A spin-3 Bose gas with collision energies 9, 9, 0, 7: bounds for all particle numbers

N bosons of spin f = 3 share one spatial mode, so each has 7 states. With n_F the number of pairs of total spin F = 0, 2, 4, 6,
H = 9 n₀ + 9 n₂ + 7 n₆.
Bound the ground-state energy E_N for every N, and the energy per pair e = lim 2E_N/N².

Bounds are rounded outwards (lower ones down, upper ones up).

The energy per pair is linear in the fractions x_F of pairs with each F, and any condensate bounds it from above. In one Zeeman state the x_F are squared Clebsch–Gordan coefficients, and the energies are about 7 for |3⟩, 3.818 for |2⟩, 5.753 for |1⟩ and 6.030 for |0⟩. The lowest has x = (0, 0, 5/11, 6/11). Among all superpositions of two Zeeman states, the following have the two lowest interior minima. The state √p |2⟩ + √(1 − p) |−2⟩ has (42/11) p² + (42/11) (1 − p)² + (480/77) p(1 − p), which is 267/77 ≤ 3.468 at p = 1/2. The state √p |3⟩ + √(1 − p) |0⟩ has 7 p² + (199/33) (1 − p)² + (28/11) p(1 − p), which is 14735/3806 ≤ 3.872 at p = 157/346. A search over all 7 amplitudes finds nothing below the best of these, so e ≤ 3.468, with x ≈ (0.143, 0, 0.545, 0.312).

For k = 1, …, 6, the rank-k multipole's square, N + 2 Σ R_k(F) n_F with the 6j symbol R_k(F) = 7{3 3 F; 3 3 k}, isn't negative. So G_k = Σ R_k(F) x_F ≥ −1/(N − 1), which tends to 0. Minimizing over the x_F under such conditions bounds e from below. Start from e ≥ 0 at x₄ = 1, and each time impose the violated one that gains most.
1. G₂ = (60 x₀ + 19 x₂ − 30 x₄ + 25 x₆)/60 is −0.5 there. Imposing G₂ ≥ 0 gives e ≥ 3.000, at x₀ = 1/3 and x₄ = 2/3. In its place, G₁ (which was −0.17) would give 1.272.
2. G₁ = (−12 x₀ − 9 x₂ − 2 x₄ + 9 x₆)/12 is −4/9 there. Imposing G₁ ≥ 0 gives e ≥ 3.467, at x₀ = 1/7, x₄ = 6/11 and x₆ = 24/77. In its place, G₃ (which was −0.22) would give 3.467 and G₅ (which was −0.16) would give 3.467.
All 6 now hold. As Σ x_F = 1,
9 x₀ + 9 x₂ + 7 x₆ = 267/77 + (507/77) G₂ + (81/77) G₁ + (233/55) x₂,
so for every N, (267/77) N(N − 1) − (84/11) N ≤ 2E_N ≤ (267/77) N(N − 1).

The two sides meet: e = 267/77, against a mean of 145/28 over all pair states. So the condensate √(1/2) |2⟩ + √(1/2) |−2⟩ is a global minimum, and any other also has G₁ = G₂ = x₂ = 0. Unrounded, the best condensate has G₁ = 0, G₂ = 0, G₃ = 0, G₄ ≈ 0.42, G₅ = 0, G₆ ≈ 0.17.

At finite N, the bounds on E_N are:
N | ≥ (same certificate) | ≥ (linear program at this N) | ≤ (diagonalization) | ≤ (condensate)
8 | 66.5 | 66.5 | 85.6 | 97.1
9 | 90.4 | 90.4 | 112.5 | 124.9
12 | 183.0 | 183.0 | 212.0 | 228.9
16 | 355.0 | 355.0 | 393.4 | 416.2
24 | 865.4 | 865.4 | 922.8 | 957.1